Casimir bounds for Mn₁₃ as a ring of 13 with second-neighbour bonds

All 13 sites are Mn³⁺ (s = 2). H = Σ J Sᵢ·Sⱼ over 26 bonds (model values, cm⁻¹):
J = −8 on 1–3, 1–12, 2–4, 2–13, 3–5, 4–6, 5–7, 6–8, 7–9, 8–10, 9–11, 10–12, 11–13
J = 6 on 1–2, 1–13, 2–3, 3–4, 4–5, 5–6, 6–7, 7–8, 8–9, 9–10, 10–11, 11–12, 12–13
Bound E₀, the lowest of its 1.2×10⁹ energies, by splitting H into solvable pieces.

Bounds are rounded outwards (lower ones down, upper ones up). Gaps, the slack and its shares come from the printed numbers.

If H is a sum of pieces, E₀ is at least the sum of their lowest eigenvalues. S(A) sums the spins on the sites A, so S(A)² = Σ s(s+1) + 2Σ Sᵢ·Sⱼ. Two such spins of sizes a and b, coupled to c (written a ⊗ b → c), have S(A)·S(B) = [c(c+1) − a(a+1) − b(b+1)]/2. Images are under the 26 symmetries generated by (2 13)(3 12)(4 11)(5 10)(6 9)(7 8) and (1 2 3 4 5 6 7 8 9 10 11 12 13).

Minimizing each bond, E₀ ≥ −13×6×2×(2 + 1) − 13×8×2×2 = −884. That would need S₁·S(2,13) = −2×6 = −12, below its minimum −10.

A star is a site with some of its neighbours. A linear program shares the couplings among stars:
  3 S₁·S(2,13) ≥ −3×2×(4 + 1) = −30 [13 images]
  −8 S₁·S₃ ≥ −8×2×2 = −32 [13 images]
Pairs in several pieces get their full J: 2×3 = 6 on 1–2 (and pairs equivalent by symmetry). So E₀ ≥ −13×30 − 13×32 = −806. Triangles such as S(1,2,3)² gain nothing. Bicliques such as S(1,2)·S(3,13) gain nothing.

S(A)², S(B)² and S(A)·S(B) commute, so mixed pieces are solvable too, bonded or not:
  −0.2 S₁·S(3,5,6,7,8) + 0.075 S(3,5,6,7,8)² is least at 2 ⊗ 2 → 4: −0.2×4 + 0.075×6 = −0.35 [26 images]
  −0.1 S₁·S(3,5,6,12) + 0.025 S(3,5,6,12)² is least at 2 ⊗ 4 → 6: −0.1×8 + 0.025×20 = −0.3 [26 images]
  −0.7 S₁·S(3,5,10,12) + 0.125 S(3,5,10,12)² is least at 2 ⊗ 5 → 7: −0.7×10 + 0.125×30 = −3.25 [13 images]
  −0.35 S(1,7)·S(3,4,5) + 0.05 S(1,7)² + 0.3 S(3,4,5)² is least at 4 ⊗ 2 → 6: −0.35×8 + 0.05×20 + 0.3×6 = 0 [13 images]
  1.9 S₁·S(2,13) + 0.45 S(2,13)² is least at 2 ⊗ 4 → 2: 1.9×(−10) + 0.45×20 = −10 [13 images]
  −4.05 S₁·S(3,12) + 1.025 S(3,12)² is least at 2 ⊗ 3 → 5: −4.05×6 + 1.025×12 = −12 [13 images]
  0.05 S₁·S₆ ≥ −0.05×2×(2 + 1) = −0.3 [13 images]
Pairs in several pieces get their full J: 2×1.9 + 2×0.6 + 6×0.15 + 2×0.05 = 6 on 1–2; 0.9 + 0.6 + 2×0.25 + 6×0.15 + 2×0.05 − 4×0.1 − 2×0.2 − 2×0.35 − 2×0.7 − 2×4.05 = −8 on 1–3; 4×0.15 + 2×0.05 − 2×0.35 = 0 on 1–4; 2.05 + 0.25 + 2×0.15 + 2×0.05 − 2×0.1 − 2×0.2 − 2×0.35 − 2×0.7 = 0 on 1–5; 0.25 + 2×0.15 + 0.05 − 2×0.1 − 2×0.2 = 0 on 1–6; 2×0.25 + 0.1 + 4×0.05 − 4×0.2 = 0 on 1–7 (and pairs equivalent by symmetry). Subtract the squares' s(s+1) terms, 70.2×6 = 421.2. So E₀ ≥ −26×0.35 − 26×0.3 − 13×3.25 − 13×10 − 13×12 − 13×0.3 − 421.2 = −770.25.

Any state's mean energy bounds E₀ from above. A collinear state with 2, 4, 6, 8, 10, 12 down frustrates 1–12, 1–13, 2–13 and gives −11×32 − 12×24 + 24 + 2×32 = −552. In a coupled state Sᵢ acts as gᵢS(A) (projection theorem), with g = 1 at first. Joining A to B adds the energy K times the product S(A)·S(B), where K = Σ J gᵢgⱼ over the bonds between them:
  Align S(1,3,12) to 6: g = 1/3, inner bonds −2×8×4 = −64.
  Align S(2,4,11,13) to 8: g = 1/4, inner bonds −3×8×4 = −96.
  Align S(5,7) to 4: g = 1/2, inner bonds −8×4 = −32.
  Align S(8,10) to 4: g = 1/2, inner bonds −8×4 = −32.
  S(8,10) with S₉, 4 ⊗ 2 → 2: product (6 − 20 − 6)/2 = −10, K = 2×6×(1/2) = 6, energy −60; g scales by (20 − 10)/6 = 5/3 and −2/3.
  S(5,7) with S₆, 4 ⊗ 2 → 2: product (6 − 20 − 6)/2 = −10, K = 2×6×(1/2) = 6, energy −60; g scales by (20 − 10)/6 = 5/3 and −2/3.
  S(5,6,7) with S(8,9,10), 2 ⊗ 2 → 2: product (6 − 6 − 6)/2 = −3, K = −2×8×(−2/3)×(5/6) + 6×(5/6)×(5/6) = 235/18, energy −235/6; g scales by 1/2 and 1/2.
  S(1,3,12) with S(5…10), 6 ⊗ 2 → 8: product (72 − 42 − 6)/2 = 12, K = −2×8×(1/3)×(5/12) = −20/9, energy −80/3; g scales by (42 + 12)/72 = 3/4 and 1/4.
  S(1,3,5…10,12) with S(2,4,11,13), 8 ⊗ 8 → 0: product (0 − 72 − 72)/2 = −72, K = 6×6×(1/4)×(1/4) + 2×6×(5/48)×(1/4) − 2×8×(−1/12)×(1/4) = 139/48, energy −208.5.
So E₀ ≤ −64 − 96 − 2×32 − 2×60 − 235/6 − 80/3 − 208.5 = −1855/3, with S = 0.

method | certified E₀ | relative gap to −720.79
26 bonds | ≥ −884.00 | 23%
+ 143 stars | ≥ −806.00 | 12%
+ 13 triangles | ≥ −806.00 | 12%
+ 13 bicliques | ≥ −806.00 | 12%
117 pieces as above | ≥ −770.25 | 6.9%
best mixed pieces found on pairs, ≤ 6 connected sites, stars or bicliques (<0.1 s) | ≥ −760.05 | 5.4%
SDP, ⟨O†O⟩ ≥ 0 for O linear in the spins (6 moments, <0.1 s) | ≥ −1006.93 | 40%
SDP, O quadratic (153 moments, 0.3 s) | ≥ −727.71 | 0.96%
collinear | ≤ −552.00 | 23%
coupled | ≤ −618.33 | 14%
matrix-product state (80 multiplets kept, S = 0, 3 s) | ≤ −720.79 | 0

Uncertified ⟨Sᵢ·Sⱼ⟩, averaged over images, in the matrix-product state (coupled state in brackets): −4.60 (−4.06) on 1–2, 3.48 (2.90) on 1–3. The last split's slack, −720.79 + 770.25 = 49.46, divides among its pieces by how far their means in that state (from unrounded correlations) exceed their minima:
piece | mean | minimum | share with images
1.9 S₁·S(2,13) + 0.45 S(2,13)² | −8.93 | −10 | 28%
−0.35 S(1,7)·S(3,4,5) + 0.05 S(1,7)² + 0.3 S(3,4,5)² | 0.83 | 0 | 22%
−4.05 S₁·S(3,12) + 1.025 S(3,12)² | −11.47 | −12 | 14%
−0.2 S₁·S(3,5,6,7,8) + 0.075 S(3,5,6,7,8)² | −0.09 | −0.35 | 14%
−0.7 S₁·S(3,5,10,12) + 0.125 S(3,5,10,12)² | −2.76 | −3.25 | 13%
0.05 S₁·S₆ | −0.07 | −0.3 | 6%
−0.1 S₁·S(3,5,6,12) + 0.025 S(3,5,6,12)² | −0.23 | −0.3 | 4%
Rounding makes the shares total 101%.